Moment hierarchy for the spin-1 Heisenberg model on the columnar dimer square lattice, J = (1, 0.5, 0.4)

Spins 1 sit on the infinite columnar dimer square lattice. Its 2D cell has two sites (A1, A2), and A2(−1,0) is A2 shifted by (−1,0) cells. Each cell's four bonds form three symmetry classes:
class 1, J₁ = 1: A1–A2 (making dimers)
class 2, J₂ = 0.5: A1–A2(−1,0) (making dimers)
class 3, J₃ = 0.4: A1–A1(0,1), A2–A2(0,1) (making chains)
H = Σ J Sᵢ·Sⱼ counts each bond once, with ħ = 1. Bound the ground-state energy per site, e.

Bounds and proved ranges are rounded outwards (lower ends down, upper ends up), and a tiny safety margin can shift even round values. Gaps and percentages come from the printed numbers.

Let c₁, c₂, c₃ be the means of ⟨S·S⟩ over each class. Then e = 0.5 c₁ + 0.25 c₂ + 0.4 c₃. Squares give a first bound. Their four-spin terms cancel by S×S = iS, and an unbonded pair is given its extreme S·S.
Let S be A1's spin, and L₁ the spin of A2, L₂ the spin of A2(−1,0) and L₃ the sum over A1(0,1), A1(0,−1). For U = −2.87 S − L₁ − 0.45 L₂ − 0.35 L₃ + iS×(L₁ + 0.45 L₂ + 0.35 L₃) and V = 2.87 + S·(L₁ + 0.45 L₂ + 0.35 L₃),
  0 ≤ U†·U + V² = 24.7107 + 14.22 S·L₁ + 7.1415 S·L₂ + 5.6595 S·L₃ + 3L₁² + 2.7 L₁·L₂ + 2.1 L₁·L₃ + 0.6075 L₂² + 0.945 L₂·L₃ + 0.3675 L₃².
On average S·L₁ = c₁, S·L₂ = c₂, S·L₃ = 2c₃, L₁² = 2, L₁·L₂ ≤ 1, L₁·L₃ ≤ 2, L₂² = 2, L₂·L₃ ≤ 2 and L₃² ≤ 6, so 14.22 c₁ + 7.1415 c₂ + 11.319 c₃ ≥ −42.9207.
Multiplying by 0.03516 gives e ≥ −1.5091 + R, with the remainder R = 0.00003 c₁ − 0.0011 c₂ + 0.00203 c₃ (rounded away from zero). Since c₁ ≥ −2, c₂ ≤ 1 and c₃ ≥ −2, R ≥ −0.00522. So e ≥ −1.5144.

Any state bounds e from above. These repeat a unit along the given cell vectors, perhaps with commuting or disjoint gates on top, so that interval arithmetic can evaluate them on the infinite lattice.
optimized unit | repeated by | e ≤
four unentangled spins | (1,0) (0,2) | −1.15 + 10⁻⁶
four spins with 8 commuting gates exp(−iθSᶻSᶻ), one a bond, in local axes | (1,0) (0,2) | −1.3394
two 10-site clusters | (2,−2) (1,4) | −1.3340
two 10-site clusters joined by four 3-site and four 2-site gates | (2,−2) (1,4) | −1.3641

The matrix ⟨P†Q⟩ over any list of operators is positive semidefinite in every state. A ground state averaged over symmetries keeps its energy, so entries can be equated under translations and 4 point operations, and many vanish or coincide by spin symmetries and time reversal. Optimizing over the remaining entries, or moments, is a semidefinite program, whose dual certificate is verified in interval arithmetic. The list is centred on A1, with 1 included, and reach is the sum of an operator's sites' distances from the centre, in bonds. For example, with A1, A2, A2(−1,0) as sites 0 to 2, the matrix's real part, summed over components, includes
P \ Q | S₀ | S₁ | S₂ | iS₀×S₁ | iS₀×S₂
S₀ | 2 | c₁ | c₂ | −c₁ | −c₂
S₁ | c₁ | 2 | ⟨S₁·S₂⟩ | c₁ | 0
S₂ | c₂ | ⟨S₁·S₂⟩ | 2 | 0 | c₂
iS₀×S₁ | −c₁ | c₁ | 0 | 4 − c₁ − ⟨(S₀·S₁)²⟩ | 2⟨S₁·S₂⟩ − Re⟨(S₀·S₁)(S₀·S₂)⟩
iS₀×S₂ | −c₂ | 0 | c₂ | 2⟨S₁·S₂⟩ − Re⟨(S₀·S₁)(S₀·S₂)⟩ | 4 − c₂ − ⟨(S₀·S₂)²⟩

rung | operators added (how many) | moments | e ≥ | relative gap to −1.3641 | uncertified c₁, c₂, c₃ | seconds
1 | Sᵢ to reach 1 (5) | 7 | −2.3001 | 69% | −2.00, −2.00, −2.00 | <0.1
2 | Sᵢ to reach 4 (41) | 64 | −2.3001 | 69% | −2.00, −2.00, −2.00 | <0.1
3 | Sᵢ·Sⱼ on bonds to reach 5 (36) | 153 | −2.3001 | 69% | −2.00, −2.00, −2.00 | <0.1
4 | Sᵢ×Sⱼ on bonds to reach 5 (36) | 311 | −1.4324 | 5.0% | −1.48, −1.09, −1.05 | 0.1
5 | rank-2 SᵢSⱼ on bonds to reach 5 (36) | 311 | −1.4324 | 5.0% | −1.48, −1.09, −1.05 | 0.1
6 | products of spins two steps apart to reach 2 (42) | 667 | −1.4150 | 3.7% | −1.47, −1.07, −1.03 | 0.4
7 | three-spin products to reach 3 (72) | 1304 | −1.4091 | 3.3% | −1.47, −1.06, −1.02 | 1
8 | Sᵢ to reach 8 (145); Sᵢ·Sⱼ on bonds to reach 9 (100); Sᵢ×Sⱼ on bonds to reach 11 (144); rank-2 SᵢSⱼ on bonds to reach 9 (100); products of spins two steps apart to reach 6 (282); three-spin products to reach 5 (136) | 6950 | −1.3989 | 2.6% | −1.47, −1.04, −1.01 | 120
Rank 2 is the symmetric traceless part of the tensor product, and pairs two steps apart get all three products. Three-spin products live on connected triples, as Sᵢ(Sⱼ·Sₖ) and Sᵢ·(Sⱼ×Sₖ). The levels of a two-arm star require 2c₃ ≥ −3, but rungs 1, 2 and 3 have −4.00, −4.00 and −4.00. Rung 4 has −2.10.

Starting from rung 7's −1.4091, each group of operators is either dropped or extended by one shell, and the extensions' gains were used to choose rung 8:
operators | e ≥ if dropped | next reach (how many) | moments | e ≥ if extended
Sᵢ | −1.4376 | 5 (61) | 1549 | −1.4062
Sᵢ·Sⱼ on bonds | −1.4127 | 7 (64) | 1449 | −1.4091
Sᵢ×Sⱼ on bonds | −1.4319 | 7 (64) | 1592 | −1.4051
rank-2 SᵢSⱼ on bonds | −1.4091 | 7 (64) | 1737 | −1.4091
products of spins two steps apart | −1.4134 | 4 (138) | 1898 | −1.4078
three-spin products | −1.4150 | 4 (88) | 1526 | −1.4089
Dropping Sᵢ costs most, 0.0285 or 63% of that rung's gap. Of the extensions that were run, that of Sᵢ×Sⱼ on bonds gains most, 0.004 or 8.9% of that rung's gap.

Rung 8 raises the −1.5144 worked out above to −1.3989, with a separate certificate that isn't printed. So −1.3989 ≤ e ≤ −1.3641, which is 0.2141 to 0.2489 below the unentangled state's −1.15. Quantum Monte Carlo on 960 sites at temperature 1/20 gives an uncertified −1.3843 ± 0.0003, 42% of the way from the lower bound to the upper. Minimizing and maximizing a mean under rung 7 and e ≤ −1.3641 bounds it too.
symmetry-averaged mean | rung 8, uncertified | best trial state | proved range
c₁ | −1.468 | −1.442 | −1.710 to −1.184
c₂ | −1.044 | −1.040 | −1.377 to −0.636
c₃ | −1.009 | −0.958 | −1.222 to −0.713
S·S on A1–A2(0,1) (2 steps) | 0.868 | not run | 0.644 to 0.980
S·S on A1–A2(−1,1) (2 steps) | 0.793 | not run | 0.477 to 0.963
S·S on A1–A1(1,1) (3 steps) | −0.767 | not run | −1.043 to −0.399
S·S on A1–A2(0,2) (3 steps) | −0.746 | not run | not run
S·S on A1–A1(1,2) (4 steps) | 0.715 | not run | not run

At other values of J₃, rung 7 and a state with commuting gates, its repeating unit and angles chosen afresh for each row, give these bounds, beside the rung's uncertified means:
J₃ | e ≥ | e ≤ | relative gap | c₁ | c₂ | c₃ | S·S on A1–A2(0,1)
−0.2 | −1.2129 | −1.1435 | 6.1% | −1.61 | −1.06 | 0.70 | −0.74
0 | −1.1189 | −0.9947 | 12% | −1.74 | −0.99 | 0.00 | 0.00
0.2 | −1.2239 | −1.1520 | 6.2% | −1.60 | −1.06 | −0.81 | 0.73
0.6 | −1.6241 | −1.5473 | 5.0% | −1.38 | −1.04 | −1.12 | 0.92
0.8 | −1.8555 | −1.7683 | 4.9% | −1.31 | −1.01 | −1.19 | 0.93
1.2 | −2.3462 | −2.2341 | 5.0% | −1.20 | −0.95 | −1.26 | 0.92